Frustrating spins 1/2 and 7/2 on a 6-site fragment of the face-centred cubic lattice

Site 1 has spin s = 1/2; sites 2…6 have spin s = 7/2. H = Σ J Sᵢ·Sⱼ over 10 bonds:
J = 3 on 1–2, 1–4, 1–5
J = 2 on 3–4, 3–6
J = x on 1–3, 2–4, 2–5, 4–5, 4–6
As x rises from 0, bound the first point x* at which the ground state's total spin changes.

Bounds are rounded outwards (lower ones down, upper ones up), and the intercepts and slopes of the states' lines are rounded up. Percentages come from the printed bounds.

Write H = A + xB. For x ≤ 0, Lieb–Mattis applies to the sublattices {1,3} and {2,4,5,6}, of spins 1/2 + 7/2 = 4 and 4×7/2 = 14, so S = 10. Let E be the lowest energy with S = 10, and F that of the other 18 sectors. Certified diagonalization (0.5 s) gives, at x = 0:
S | multiplets | energy ≥ | slope ⟨B⟩ ≤
6 | 544 | −67.757 | 18.801
7 | 500 | −69.059 | 25.737
8 | 436 | −70.345 | 33.017
9 | 360 | −71.615 | 40.607
10 | 280 | −72.868 | 48.469
11 | 204 | −63.799 | 47.073
12 | 140 | −52.837 | 46.391
13 | 91 | −39.937 | 46.182
The 11 sectors left out have energy ≥ −66.437.

Split B into solvable pieces, with S(…) summing spins:
  0.5 S(2,4,5)² ≥ 0.5×(1/2)×(3/2) = 0.375
  S₁·S₃ ≥ −(1/2)×(7/2 + 1) = −2.25
  S₄·S₆ ≥ −(7/2)×(7/2 + 1) = −15.75
Subtract the squares' s(s+1) terms, 1.5×15.75 = 23.625. So B ≥ 0.375 − 2.25 − 15.75 − 23.625 = −41.25. By Weyl, F ≥ −71.615 − 41.25x while E's state at x = 0 gives E ≤ −72.867 + 48.469x, so x* ≥ 1.252/89.719 ≥ 0.0139.

E and F are concave, so they lie above their chords and below their states' lines ⟨A⟩ + x⟨B⟩. The spin holds while one of E's lines is under F's chords, and has changed once one of F's lines is under E's chords. A coarse scan first finds the spin changed at x = 1, so start there.
x = 1: E ≥ −39.789 with line −29.933 − 9.854x, and F ≥ −69.462 (S = 0) with line −58.311 − 11.149x.
  −72.867 + 48.469x minus F's chord is −1.252 at 0 and 45.064 at 1, so x* ≥ 1×1.252/46.316 ≥ 0.027.
  −58.311 − 11.149x minus E's chord is 14.557 at 0 and −29.671 at 1, so x* ≤ 1×14.557/44.228 ≤ 0.33.
x = 0.2: E ≥ −63.284 with line −72.726 + 47.219x, and F ≥ −64.411 (S = 6) with line −67.319 + 14.546x.
  −72.867 + 48.469x minus F's chord is −1.252 at 0 and 1.2378 at 0.2, so x* ≥ 0.2×1.252/2.4898 ≥ 0.100.
  −67.319 + 14.546x minus E's chord is 5.549 at 0 and −1.1258 at 0.2, so x* ≤ 0.2×5.549/6.6748 ≤ 0.167.
x = 0.15: E ≥ −65.655 with line −72.798 + 47.627x, and F ≥ −65.699 (S = 9) with line −71.417 + 38.126x.
  −72.798 + 47.627x minus F's chord is −1.183 at 0 and 0.04505 at 0.15, so x* ≥ 0.15×1.183/1.22805 ≥ 0.1444.
  −71.417 + 38.126x minus E's chord is 1.451 at 0 and −0.0431 at 0.15, so x* ≤ 0.15×1.451/1.4941 ≤ 0.1457.
x = 0.145: E ≥ −65.8928 with line −72.8038 + 47.6632x, and F ≥ −65.8895 (S = 9) with line −71.4317 + 38.2222x.
  [0, 0.145] is safe: at worst, at 0.145, −65.892 < −65.890.
  −72.8038 + 47.6632x minus F's chord is −0.003136 at 0.145 and 0.04468 at 0.15, so x* ≥ 0.145 + 0.005×0.003136/0.047816 ≥ 0.1453.
  −71.4317 + 38.2222x minus E's chord is 0.003319 at 0.145 and −0.04337 at 0.15, so x* ≤ 0.145 + 0.005×0.003319/0.046689 ≤ 0.1454.

So 0.1453 ≤ x* ≤ 0.1454. The width is 0.069% of the lower end, and Weyl's bound reached 9.6% of that end. To first order in x, S = 9 would cross at (−71.615 + 72.868)/(48.469 − 40.607) ≈ 0.159. Classical spins start to cant near 0.138. Further diagonalization finds a ground state with S = 9 at x = 0.146; S = 0 at x = 1; S = 2 at x = 2; S = 3 at x = 3, 4 and 6; S = 2 at x = 10; S = 0 at x = 20.